Finite-size gap criteria for a 5-state chain with a matrix-product ground state

On an infinite chain with the states |0⟩, |1⟩, |2⟩, |3⟩, |4⟩, Ω has amplitudes ⋯A(s₁)A(s₂)⋯, where
A(0) = [[1,0,−1], [0,0,0], [0,0,−1]]
A(1) = [[0,0,1], [0,−1,0], [0,0,−1]]
A(2) = [[0,1,0], [0,0,−1], [0,1,0]]
A(3) = [[0,1,0], [0,0,−1], [0,−1,0]]
A(4) = [[0,1,0], [1,0,0], [0,1,0]]
In H = Σhᵢ, each h projects 2 adjacent sites on the kernel of their density matrix in Ω. Bound the bulk gap Δ.

All bounds are rounded outwards (lower ones down, upper ones up).

The entries of A(s₁)A(s₂) give the 2-site states that occur in Ω:
(1,1): |00⟩ + |24⟩ + |34⟩ + |44⟩
(1,2): 2|03⟩ + |12⟩ − |13⟩ + |14⟩ − |21⟩ − |31⟩ − |41⟩
(1,3): 2|01⟩ − |10⟩ − |11⟩ − |22⟩ − |23⟩ − |32⟩ − |33⟩ − |42⟩ − |43⟩
(2,1): −|14⟩ + |40⟩
(2,2): |11⟩ − |22⟩ + |23⟩ − |24⟩ − |32⟩ + |33⟩ − |34⟩ + |42⟩ + |43⟩ + |44⟩
(2,3): |12⟩ + |13⟩ + |20⟩ + |21⟩ + |30⟩ + |31⟩ − |40⟩ + |41⟩
(3,1): |24⟩ − |34⟩ + |44⟩
(3,2): −|02⟩ + |03⟩ − |04⟩ − |12⟩ + |13⟩ − |14⟩ − |21⟩ + |31⟩ − |41⟩
(3,3): |00⟩ + |01⟩ + |10⟩ + |11⟩ − |22⟩ − |23⟩ + |32⟩ + |33⟩ − |42⟩ − |43⟩
They span 9 of 25 dimensions. Products of length 2 span all 3×3 matrices and 3 sites have exactly 9 zero-energy states. So on any longer stretch those differ only by their end indices, and Ω is the infinite chain's only one. The range of h is the orthogonal complement, spanned by these vectors:
|11⟩ − |33⟩; |23⟩ − |42⟩; |23⟩ − |43⟩; |11⟩ + |22⟩ − |23⟩ − |32⟩; |22⟩ − |23⟩ − |24⟩ + |44⟩; 2|10⟩ − |11⟩ − |32⟩; 2|00⟩ − |11⟩ + |23⟩ − |34⟩ − |44⟩; 2|01⟩ + |22⟩ + |32⟩ + |42⟩ + |43⟩
|02⟩ − |04⟩; |13⟩ − |31⟩; |20⟩ − |30⟩; |21⟩ − |41⟩; |13⟩ + |14⟩ + |40⟩; |02⟩ + |04⟩ + |13⟩ − |21⟩; |03⟩ + |04⟩ − |12⟩ + |21⟩; |12⟩ + |13⟩ − |20⟩ − |30⟩

H² is H plus anticommutators, and only those of overlapping terms can be negative. Projectors obey {h₁,h₂} ≥ −c(h₁ + h₂), where c² is the largest eigenvalue x < 1 of h₁h₂. Its distinct blocks with such an x above 0:
On the 62 states connected to |000⟩ h₁ and h₂ have ranks 40 and 40; x = 0.588
On the 63 states connected to |002⟩ h₁ and h₂ have ranks 40 and 40; x = 0.813
So c ≤ 0.902: H² ≥ (1 − 2c)H has coefficient −0.804 and fails.

Finite-size criteria. Let εₘ be the least nonzero level of m consecutive terms. Here ε₃ ≥ 0.1478, so for weights wⱼ the translates of (Σwⱼhⱼ)² sum to at least ε₃(Σwⱼ)²H/3, by Cauchy–Schwarz. That sum counts the products of terms n apart with weight qₙ = Σwⱼwⱼ₊ₙ. Compared with q₁H², it lacks only products of commuting terms, which are ≥ 0, and h² = h bounds its excess.
Knabe's flat weights: w = (1, 1, 1), q = (3, 2, 1), so 2H² + H ≥ (3²/3)·0.1478H, which is empty unless ε₃ > 1/3.
Gosset and Mozgunov's j(m + 1 − j): w = (3, 4, 3), q = (34, 24, 9), so 24H² + 10H ≥ (10²/3)·0.1478H, which is empty unless ε₃ > 3/10.

The transfer map E(X) = ΣA(s)XA(s)ᵀ is [[1,−1,3,−1,2], [0,−1,1,0,0], [1,0,1,0,2], [0,0,1,−1,0], [0,0,3,0,2]] on X₁₁,X₁₃,X₂₂,X₃₁,X₃₃ and [[0,1,−2,−1], [1,0,−1,−2], [1,0,1,0], [0,1,0,1]] on X₁₂,X₂₁,X₂₃,X₃₂. From (x + 1)x³(x² − 2x + 4)(x³ − 3x² − 8x + 2) = 0 its top eigenvalue is λ = 4.633, with left eigenvector L = [[1,0,−0.1775], [0,3.633,0], [−0.1775,0,3.519]] and right R = [[1,0,0.1310], [0,0.7380,0], [0.1310,0,0.8407]]. The next in modulus is 2.00e^(±0.33πi), so the correlation length is 1.19.

One site has density matrix [[0.1403,0.0744,0,0,0], [0.0744,0.2219,0,0,0], [0,0,0.2006,0.0391,0.0850], [0,0,0.0391,0.2177,−0.0764], [0,0,0.0850,−0.0764,0.2195]]. A single mode Σₓe^(ikx)(Oₓ − ⟨O⟩)Ω is orthogonal to Ω, so Δ is at most its energy f/S, where f and S are the Fourier sums over all x of ⟨O₀†HOₓ⟩ and of the connected Cₓ = ⟨O₀†Oₓ⟩. Cₓ and S come from unrounded values. The 9 best distinct bounds from the |s⟩⟨t|, with k the best multiple of π/2 or π/3 for each O:
O | ⟨O⟩ | C₀, C₁, C₂ | f | k | S | Δ ≤
|1⟩⟨2| | 0 | 0.201, 0.0347, 0.00663 | 0.244 + 0.0499 cos k | 0 | 0.282 | 1.05
|1⟩⟨3| | 0 | 0.218, 0.0470, −0.000194 | 0.2396 + 0.03907 cos k | π/3 | 0.2883 | 0.899
|2⟩⟨1| | 0 | 0.222, 0.0347, 0.00663 | 0.27117 + 0.029369 cos k | 0 | 0.30358 | 0.990
|2⟩⟨4| | 0.0850 | 0.212, −0.0300, 0.0108 | 0.2701 − 0.01750 cos k | π | 0.3089 | 0.932
|3⟩⟨1| | 0 | 0.222, 0.0470, −0.000194 | 0.2470 + 0.04131 cos k | π/3 | 0.2925 | 0.916
|4⟩⟨1| | 0 | 0.222, 0.00977, −0.00248 | 0.2200 + 0.01754 cos k | π/3 | 0.2446 | 0.936
|4⟩⟨2| | 0.0850 | 0.193, −0.0300, 0.0108 | 0.1981 − 0.01045 cos k | π | 0.2899 | 0.720
|4⟩⟨3| | −0.0764 | 0.212, −0.0225, 0.00231 | 0.2067 + 0.009964 cos k | π | 0.2642 | 0.745
|4⟩⟨4| | 0.220 | 0.171, 0.000170, −0.00708 | 0.182 − 0.00587 cos k | π/2 | 0.185 | 0.984
Optimizing a plane wave of one tensor B that replaces the A's on 1, 2, 3 sites (36, 180, 900 parameters, 9 s) gives Δ ≤ 0.184, 0.165, 0.163 at k = π/3.

The lower bounds from each length follow, but no length makes a finite-size criterion positive. A semidefinite program also looks for a γ for which H² − γH splits into positive m-term pieces and positive distant products, so Δ ≥ γ.
m | largest matrix | εₘ ≥ | unknowns in the program | γ | seconds
2 | 63 | 0.0986 | 72 | fails (≈ −0.40) | 0.08
3 | 313 | 0.1478 | – | not run | 0.1

So Δ ≤ 0.163, and none of these lower bounds is positive.